A sum of squares for the cluster model in a field on a graph of six sites and ten bonds

Each site has a spin ½ with Pauli matrices X, Y, Z, and a string is a product of these. Enclose the lowest eigenvalue E₀ of
  (a) H = −X₁Z₂ − 3Z₁X₂Z₃Z₄Z₅ − 3Z₂X₃Z₄Z₅Z₆ − 3Z₂Z₃X₄Z₅Z₆ − 3Z₂Z₃Z₄X₅Z₆ − Z₃Z₄Z₅X₆ − Y₁ − 2Y₂ − 3Y₃ − 3Y₄ − 3Y₅ − Y₆
  (b) H = −X₁Z₂ − Z₁X₂Z₃Z₄Z₅ − 4Z₂X₃Z₄Z₅Z₆ − 4Z₂Z₃X₄Z₅Z₆ − 4Z₂Z₃Z₄X₅Z₆ − Z₃Z₄Z₅X₆ − X₁ − X₂ − X₃ − X₄ − X₅ − 3X₆

Bounds are rounded outwards (lower ones down, upper ones up). Unless stated otherwise, percentages come from the rounded numbers as printed.

(a) Giving each term its own lowest eigenvalue, E₀ ≥ −27. The aim is to write the energy as a constant plus squares A†A, whose means cannot be negative. H is unchanged by the site permutations (3 4 5) and (3 4). Average the ground state over the group that these generate, and write ≃ between operators that then have equal means. Then H ≃ −X₁Z₂ − 3Z₁X₂Z₃Z₄Z₅ − 9Z₂Z₃Z₄X₅Z₆ − Z₃Z₄Z₅X₆ − Y₁ − 2Y₂ − 9Y₃ − Y₆. In A†A, two strings with real coefficients leave a cross term only if they commute, and a relative factor i reverses that. Take
  A₁ = 3 − 3Z₁X₂Z₃Z₄Z₅ − Y₁ − 2iZ₁X₂X₃Z₄Z₅
    A₁†A₁ = 23 − 18Z₁X₂Z₃Z₄Z₅ − 6Y₁ − 12Y₃ − 4X₁X₂X₃Z₄Z₅ ≃ 23 − 18Z₁X₂Z₃Z₄Z₅ − 6Y₁ − 12Y₃ − 4X₁X₂Z₃Z₄X₅
  A₂ = 12 − 9Z₂Z₃Z₄X₅Z₆ − Z₃Z₄Z₅X₆ − 7Y₄ − Y₆ + iX₁X₂Z₃Z₄Z₅ − iX₂Z₃Z₄X₅Z₆
    A₂†A₂ = 278 − 216Z₂Z₃Z₄X₅Z₆ − 24Z₃Z₄Z₅X₆ − 168Y₄ − 24Y₆ + 18Z₂Y₅Y₆ − 18Y₂ + 14Y₄Y₆ + 14X₁X₂Z₃X₄Z₅ − 14X₂Z₃X₄X₅Z₆ − 2X₂Z₃Z₄X₅X₆ ≃ 278 − 216Z₂Z₃Z₄X₅Z₆ − 24Z₃Z₄Z₅X₆ − 168Y₃ − 24Y₆ + 18Z₂Y₃Y₆ − 18Y₂ + 14Y₃Y₆ + 14X₁X₂Z₃Z₄X₅ − 14X₂Z₃X₄X₅Z₆ − 2X₂Z₃Z₄X₅X₆
  A₃ = Z₂ − Z₂Y₃Y₆
    A₃² = 2 − 2Y₃Y₆
  A₄ = 10 − 6X₁Z₂ − 7Y₂ − 5iZ₃X₄Z₅X₆ − 2Z₂Y₃Y₆ + 5iZ₂X₃X₄Z₅Z₆
    A₄†A₄ = 239 − 120X₁Z₂ − 140Y₂ − 90Z₂Y₃Y₆ + 24X₁Y₃Y₆ + 70X₂X₃X₄Z₅Z₆ ≃ 239 − 120X₁Z₂ − 140Y₂ − 90Z₂Y₃Y₆ + 24X₁Y₃Y₆ + 70X₂Z₃X₄X₅Z₆
Let W = 20A₁†A₁ + 5A₂†A₂ + 35A₃² + A₄†A₄, and compare it with the energy term by term:
operator | coefficient in W | in 120H
X₁Z₂ | −120 | −120
Z₁X₂Z₃Z₄Z₅ | 20·(−18) = −360 | −360
Z₂Z₃Z₄X₅Z₆ | 5·(−216) = −1080 | −1080
Z₃Z₄Z₅X₆ | 5·(−24) = −120 | −120
Y₁ | 20·(−6) = −120 | −120
Y₂ | 5·(−18) − 140 = −230 | −240
Y₃ | 20·(−12) + 5·(−168) = −1080 | −1080
Y₆ | 5·(−24) = −120 | −120
X₁X₂Z₃Z₄X₅ | 20·(−4) + 5·14 = −10 | 0
Z₂Y₃Y₆ | 5·18 − 90 = 0 | 0
Y₃Y₆ | 5·14 + 35·(−2) = 0 | 0
X₂Z₃X₄X₅Z₆ | 5·(−14) + 70 = 0 | 0
X₂Z₃Z₄X₅X₆ | 5·(−2) = −10 | 0
X₁Y₃Y₆ | 24 | 0
1 | 20·23 + 5·278 + 35·2 + 239 = 2159 | 0
So 120H ≃ W − 2159 − 10Y₂ + 10X₁X₂Z₃Z₄X₅ + 10X₂Z₃Z₄X₅X₆ − 24X₁Y₃Y₆. As ⟨W⟩ ≥ 0 and no string's mean exceeds 1 in size, E₀ ≥ (−2159 − 10 − 10 − 10 − 24)/120 = −2213/120 ≥ −18.4417.

For an upper bound, start from the state with X₁Z₂ = Z₁X₂Z₃Z₄Z₅ = Z₃Z₄Z₅X₆ = Z₂Z₃Z₄X₅Z₆ = Z₂Z₃X₄Z₅Z₆ = Z₂X₃Z₄Z₅Z₆ = 1. With c = cos θ and s = sin θ, U = exp(iθG/2) has U†PU = cP + i·sPG if P anticommutes with G. Apply U in turn for
  G = X₃Z₄Z₅X₆, c₁ = 4/5, s₁ = 3/5
  G = X₁X₂, c₂ = 40/41, s₂ = 9/41
Only products of the fixed strings have nonzero means in the starting state, so ⟨X₁Z₂⟩ = c₂ = 40/41, ⟨Z₁X₂Z₃Z₄Z₅⟩ = ⟨Z₂X₃Z₄Z₅Z₆⟩ = ⟨Z₂Z₃X₄Z₅Z₆⟩ = ⟨Z₂Z₃Z₄X₅Z₆⟩ = c₁c₂ = 32/41, ⟨Z₃Z₄Z₅X₆⟩ = c₁ = 4/5, ⟨Y₁⟩ = ⟨Y₆⟩ = 0, ⟨Y₂⟩ = s₂ = 9/41, ⟨Y₃⟩ = ⟨Y₄⟩ = ⟨Y₅⟩ = s₁ = 3/5. This gives ⟨H⟩ = −40/41 − 3·(32/41) − 3·(32/41) − 3·(32/41) − 3·(32/41) − 4/5 − 2·(9/41) − 3·(3/5) − 3·(3/5) − 3·(3/5) = −3481/205 ≤ −16.9804.

Hence −18.4417 ≤ E₀ ≤ −16.9804, a gap of 8.6% of the trial energy's depth below the spectrum's mean (at 0). Numerically (uncertified) E₀ ≈ −17.6371, so the lower bound has 55% of the slack. Of the unrounded lower bound's slack in the ground state, in shares rounded to add up, the squares in turn hold 15%, 5%, 39%, 13%, and the leftover terms 28%.

(b) Term by term, E₀ ≥ −23. Average as before. Then H ≃ −X₁Z₂ − Z₁X₂Z₃Z₄Z₅ − 12Z₂Z₃Z₄X₅Z₆ − Z₃Z₄Z₅X₆ − X₁ − X₂ − 3X₃ − 3X₆. Take
  A₁ = 5 − 3Z₁X₂Z₃Z₄Z₅ − 3X₁
    A₁² = 43 − 30Z₁X₂Z₃Z₄Z₅ − 30X₁
  A₂ = 2Z₁ − 2iY₁Z₂ − Z₁X₂X₆
    A₂†A₂ = 9 − 8X₁Z₂ − 4X₂X₆
  A₃ = 15 − 7Z₂X₃Z₄Z₅Z₆ − 5Z₂Z₃X₄Z₅Z₆ − X₂ − 3X₄ − 3X₆ − 2Y₄Y₅ − Z₂Z₃Z₄Z₆
    A₃² = 323 − 210Z₂X₃Z₄Z₅Z₆ − 150Z₂Z₃X₄Z₅Z₆ − 30X₂ − 90X₄ − 90X₆ − 60Y₄Y₅ − 30Z₂Z₃Z₄Z₆ + 70Y₃Y₄ − 28Z₂X₃X₄X₅Z₆ + 30Z₂Z₃Z₅Z₆ + 20Z₂Z₃Z₄X₅Z₆ + 6X₂X₄ + 6X₂X₆ + 4X₂Y₄Y₅ + 18X₄X₆ + 12Y₄Y₅X₆ ≃ 323 − 340Z₂Z₃Z₄X₅Z₆ − 30X₂ − 90X₃ − 90X₆ + 10Y₃Y₄ − 28Z₂X₃X₄X₅Z₆ + 6X₂X₃ + 6X₂X₆ + 4X₂Y₃Y₄ + 18X₃X₆ + 12Y₃Y₄X₆
  A₄ = 3Z₂Z₃Z₄X₅Z₆ + X₂ − 3X₄ + 3X₆ − 2Y₃Y₄ − iZ₃Y₄Z₅X₆ − Z₂Y₅Y₆ + 2Z₂Z₃Z₅Z₆
    A₄†A₄ = 38 + 12Z₂X₃X₄X₅Z₆ − 12Z₃Z₄Z₅X₆ − 6X₂X₄ + 6X₂X₆ − 4X₂Y₃Y₄ − 18X₄X₆ − 12Z₂Z₃X₄Z₅Z₆ − 12Y₃Y₄X₆ − 4X₃Z₅X₆ + 4Z₂Y₃Y₄Y₅Y₆ + 4Z₂Y₄Y₆ + 4Z₃X₅X₆ ≃ 38 + 12Z₂X₃X₄X₅Z₆ − 12Z₃Z₄Z₅X₆ − 6X₂X₃ + 6X₂X₆ − 4X₂Y₃Y₄ − 18X₃X₆ − 12Z₂Z₃Z₄X₅Z₆ − 12Y₃Y₄X₆ + 4Z₂Y₃Y₄Y₅Y₆ + 4Z₂Y₃Y₆
Let W = A₁² + 3A₂†A₂ + A₃² + A₄†A₄:
operator | in W | in 30H
X₁Z₂ | 3·(−8) = −24 | −30
Z₁X₂Z₃Z₄Z₅ | −30 | −30
Z₂Z₃Z₄X₅Z₆ | −340 − 12 = −352 | −360
Z₃Z₄Z₅X₆ | −12 | −30
X₁ | −30 | −30
X₂ | −30 | −30
X₃ | −90 | −90
X₆ | −90 | −90
X₂X₆ | 3·(−4) + 6 + 6 = 0 | 0
Y₃Y₄ | 10 | 0
Z₂X₃X₄X₅Z₆ | −28 + 12 = −16 | 0
X₂X₃ | 6 − 6 = 0 | 0
X₂Y₃Y₄ | 4 − 4 = 0 | 0
X₃X₆ | 18 − 18 = 0 | 0
Y₃Y₄X₆ | 12 − 12 = 0 | 0
Z₂Y₃Y₄Y₅Y₆ | 4 | 0
Z₂Y₃Y₆ | 4 | 0
1 | 43 + 3·9 + 323 + 38 = 431 | 0
So 30H ≃ W − 431 − 6X₁Z₂ − 8Z₂Z₃Z₄X₅Z₆ − 18Z₃Z₄Z₅X₆ − 10Y₃Y₄ + 16Z₂X₃X₄X₅Z₆ − 4Z₂Y₃Y₄Y₅Y₆ − 4Z₂Y₃Y₆. Thus E₀ ≥ (−431 − 6 − 8 − 18 − 10 − 16 − 4 − 4)/30 = −497/30 ≥ −16.5667.

For an upper bound, start from the state with X₁Z₂ = Z₁X₂Z₃Z₄Z₅ = Z₃Z₄Z₅X₆ = Z₂Z₃Z₄X₅Z₆ = Z₂Z₃X₄Z₅Z₆ = Z₂X₃Z₄Z₅Z₆ = 1. Apply U in turn for
  G = Y₁X₂Z₃Z₄Z₅, c₁ = 21/29, s₁ = −20/29
  G = Z₂Z₃Z₄X₅Y₆, c₂ = 24/25, s₂ = −7/25
Then ⟨X₁Z₂⟩ = ⟨Z₃Z₄Z₅X₆⟩ = 1, ⟨Z₁X₂Z₃Z₄Z₅⟩ = c₁ = 21/29, ⟨Z₂X₃Z₄Z₅Z₆⟩ = ⟨Z₂Z₃X₄Z₅Z₆⟩ = ⟨Z₂Z₃Z₄X₅Z₆⟩ = c₂ = 24/25, ⟨X₁⟩ = −s₁ = 20/29, ⟨X₂⟩ = ⟨X₃⟩ = ⟨X₄⟩ = ⟨X₅⟩ = 0, ⟨X₆⟩ = −s₂ = 7/25. This gives ⟨H⟩ = −1 − 21/29 − 4·(24/25) − 4·(24/25) − 4·(24/25) − 1 − 20/29 − 3·(7/25) ≤ −15.7737.

Hence −16.5667 ≤ E₀ ≤ −15.7737, a gap of 5.0% of the trial energy's depth below the spectrum's mean (at 0). Numerically E₀ ≈ −16.0245, so the lower bound has 68% of the slack. The squares hold 6%, 5%, 29%, 45%, and the leftover terms 15%.